14 + 4 unequal charges on the sphere S² with the Gaussian core exp(−3r²)

18 classical particles lie on the unit sphere in ℝ³: 14 of kind A with charge q = 1 and 4 of kind B with charge q = 6. A pair at chord distance r has the energy qq′ times exp(−3r²). Enclose the lowest total energy E₀.

Bounds are rounded outwards (lower ones down, upper ones up). Unless stated otherwise, gaps come from the printed bounds.

With t = x·y = 1 − r²/2, two unit charges have f(t) = exp(6t − 6). The zonal polynomials of S² are P₁ = t, P₂ = (3t² − 1)/2, P₃ = (5t³ − 3t)/2, P₄ = (35t⁴ − 30t² + 3)/8, … By the addition theorem, Σ_ij z_i z_j P_k(t_ij) ≥ 0 for any weights z.

First take z = q. Then any h = Σ c_k P_k ≤ f with c₁, c₂, … ≥ 0 gives E₀ ≥ [1444c₀ − 158h(1)]/2, as Σq = 38 and Σq² = 158. That is the Delsarte–Yudin problem for M = 722/79 ≈ 9.139 equal particles. If their low multipoles vanished, a particle's partners would have Σ t^j = M⟨t^j⟩ − 1, with the uniform average ⟨t^j⟩, that is −1, 2.0464, −1, 0.8278, −1, … The best h of degree m touches f at the nodes t of their Gauss or Radau rule, with weights w, and proves 79 Σ w f. The table uses the unrounded t and w.
m | t (w) | f(t) | lower bound
1 | −0.123 (8.14) | 0.001186 | 0.7
2 | −1 (1.91), 0.147 (6.23) | 6.144×10⁻⁶, 0.005973 | 2.93
3 | −0.686 (3.48), 0.297 (4.66) | 4.043×10⁻⁵, 0.01471 | 5.43
4 | −1 (0.12), −0.665 (3.4), 0.301 (4.61) | 6.144×10⁻⁶, 4.581×10⁻⁵, 0.01506 | 5.49

A single h touches f at the same t for all pairs, whatever their charges. Instead give pairs of the kinds a and b their own h_ab = c_ab + Σ G_k[a, b] P_k ≤ f. If the matrices G_k are positive semidefinite, each multipole term T_k = ½ Σ_ij q_i q_j G_k[a_i, a_j] P_k(t_ij) is nonnegative, and E is a constant plus Σ_pairs qq′(f − h_ab) + Σ T_k. A certificate of degree 4, checked in interval arithmetic, is
h_AA = 0.0587 + 0.1719 P₁ + 0.19 P₂ + 0.1496 P₃ + 0.0728 P₄
h_AB = 0.03904 + 0.0926 P₁ + 0.0911 P₂ + 0.0532 P₃ + 0.0156 P₄
h_BB = 0.02208 + 0.0499 P₁ + 0.0437 P₂ + 0.0193 P₃ + 0.0034 P₄
The G_k pass an exact positivity test, with determinants 3.1×10⁻⁶, 3.8×10⁻⁶, 5.7×10⁻⁵, 4.2×10⁻⁶. The constant is qq′c_ab for each pair, less ½q² Σ_k G_k[a, a] for each particle:
E₀ ≥ 91 × 0.0587 + 336 × 0.03904 + 216 × 0.02208 − 7 × 0.5843 − 72 × 0.1163 = 10.76472.

Semidefinite programs give the best certificates. The middle columns are the dual optimum's nearest shell with at least 0.05 partners, as t (partners), and are uncertified.
degree | A around A | A around B | B around B | lower bound | seconds
1 | 0.013 (13) | −0.092 (14) | −0.198 (3) | 0.8 | 0.06
2 | 0.344 (10.58) | 0.191 (9.69) | 0.041 (2.67) | 3.86 | 0.09
4 | 0.682 (5.78) | 0.377 (6.27) | 0.191 (2.07) | 10.78 | 0.1
5 | 0.726 (4.91) | 0.399 (5.48) | 0.203 (2.29) | 11.678 | 0.2
7 | 0.765 (4.17) | 0.417 (3.47) | 0.246 (2.77) | 12.353 | 0.2
12 | 0.765 (4.16) | 0.419 (3.42) | 0.248 (2.78) | 12.361 | 0.6
20 | 0.766 (4.12) | 0.42 (3.41) | 0.248 (2.78) | 12.363 | 0.9

The best of 800 numerical descents (point group Cs) has its nearest pairs in these ranges (up to four in a row).
pairs | t (partners) | energy of all such pairs
A around A | 0.85 to 0.63 (3.71), 0.56 to 0.5 (1.14), 0.41 to 0.38 (1), 0.28 to 0.04 (2.71) | 7.284
A around B | 0.51 to 0.4 (3.75), −0.02 (0.5), −0.11 to −0.17 (1.5), −0.25 to −0.33 (2) | 3.461
B around B | 0.24 to 0.23 (2.5), −0.82 (0.5) | 1.819
So 12.363 ≤ E₀ ≤ 12.564. Relative to the upper bound, the gap is 56% with a single h of degree 4, and with matrices 94% at degree 1, 69% at 2, 14% at 4, 7.1% at 5, 1.7% at 7, 1.6% at 12 and 1.6% at 20.

From unrounded values, the last gap comes from f − h on AB pairs (29%), T₂ (15%), T₇ (12%), T₈ (10%) and other terms, each no larger (34% in all). In the degree-20 certificate, the top eigenvectors of G₁, G₂, …, times the charges, weight a B 3.08, 2.66, 1.94, 0.91, −0.27, −1.21, −1.27 times as much as an A, against the charge ratio 6.